Temple's bound with a proved gap for a 16-site piece of the square lattice in the Hubbard model

The sites, with one orbital each, lie on a square grid:

 1   2   3   4   5   6   7
 8   9  10  11  12  13
            14  15  16

The 22 nearest-neighbour bonds are 1–2–…–7, 8–9–10–11–12–13, 14–15–16, 1–8, 2–9, 3–10, 4–11, 5–12, 6–13, 11–14, 12–15 and 13–16. The Hamiltonian is H = −Σ tᵢⱼhᵢⱼ + U Σ nᵢ↑nᵢ↓, where hᵢⱼ = Σσ (c†ᵢσ cⱼσ + h.c.) hops along a bond. The hopping tᵢⱼ is 0.5 on 2–9, and 1 on the other bonds, with U = 2.

With four electrons and total spin 0, this finite lattice model has 5,440 multiplets, with energies E₀ ≤ E₁ ≤ …. We bound E₀ from both sides, using only products of the Hamiltonian with vectors.

Bounds are rounded outwards: lower ones (including Temple's ρ) down, and upper ones (the mean energies) up. Differences and percentages come from the printed numbers.

Temple's inequality says that a state with mean energy m and variance σ² gives E₀ ≥ m − σ²/(ρ − m), provided that m < ρ ≤ E₁. It follows from ⟨(H − E₀)(H − ρ)⟩ ≥ 0. A Ritz value for E₁ is an upper bound, so it can't serve as ρ. But the repulsion is positive, so no level Eⱼ falls as U grows, and at U = 0 all are known. The one-electron levels are ±3.0097, ±2.3082, ±1.6585, ±1.5666, ±0.8548, ±0.8100, ±0.5159 and ±0.0775. Listing their occupations from the lowest up, the free singlets begin:

level | occupations | energy
E₀ | 22 | −10.6358
E₁ | 211 | −9.9861
E₂ | 2101 | −9.8942
E₃ | 202 | −9.3364
E₄ | 121 | −9.2846
E₅ | 2011 | −9.2445

So ρ = −9.987 is valid at U = 2. The trial states are Lanczos vectors grown from the free ground singlet, which has Σ⟨nᵢ↑nᵢ↓⟩ = 0.0059 + 0.0196 + 0.0374 + 0.0155 + 0.0143 + 0.0098 + 0.0002 + 0.0057 + 0.0188 + 0.0371 + 0.0311 + 0.0545 + 0.0254 + 0.0029 + 0.0150 + 0.0065 = 0.2997, and so m ≈ −10.6358 + 2×0.2997. The tridiagonal matrix begins with −10.04, −2.37, −2.31, 1.81, 2.24 on its diagonal and 0.99, 2.90, 4.28, 6.33 beside it. Lehmann's bound is Temple's for the vector of the same Krylov space that makes it highest. Widths are shares of the 0.157 that m gains in all.

Lanczos steps | m ≥ E₀ | σ² | ρ − m | Temple | width | Lehmann | width
0 | −10.036 | 0.987 | 0.049 | −30.2 | 12843% | −30.2 | 12843%
1 | −10.1626 | 0.1347 | 0.1756 | −10.93 | 489% | −10.85 | 438%
2 | −10.182 | 0.0528 | 0.195 | −10.46 | 177% | −10.37 | 120%
3 | −10.188 | 0.0242 | 0.201 | −10.31 | 78% | −10.260 | 46%
4 | −10.191 | 0.00906 | 0.204 | −10.236 | 29% | −10.218 | 17%
6 | −10.1927 | 0.00224 | 0.2057 | −10.204 | 7.2% | −10.1984 | 3.6%
8 | −10.1932 | 0.000397 | 0.2062 | −10.1952 | 1.3% | −10.1944 | 0.76%
10 | −10.1933287 | 0.0001242 | 0.2063287 | −10.19394 | 0.39% | −10.19360 | 0.17%
12 | −10.193362 | 0.0000446 | 0.206362 | −10.19358 | 0.14% | −10.193446 | 0.054%
15 | −10.1933706 | 0.0000026 | 0.2063706 | −10.193384 | 0.0085% | −10.193378 | 0.0047%

Taking E₀ ≈ −10.1933706, after two steps the upper bound is off by 0.011 and Temple's by 0.27. The inequality allows the admixed states to sit at ρ, 0.206 above E₀, while their typical excitation energy σ²/(m − E₀) is 0.0528/0.011 ≈ 4.8. The numerical E₁ ≈ −9.549 in place of ρ would narrow Temple's last bracket by a factor of 3.12. Temple's last bound is −10.193384, and Lehmann's best gives −10.193378 ≤ E₀ ≤ −10.1933706. This singlet is nondegenerate, with the next at least 0.2063706 higher.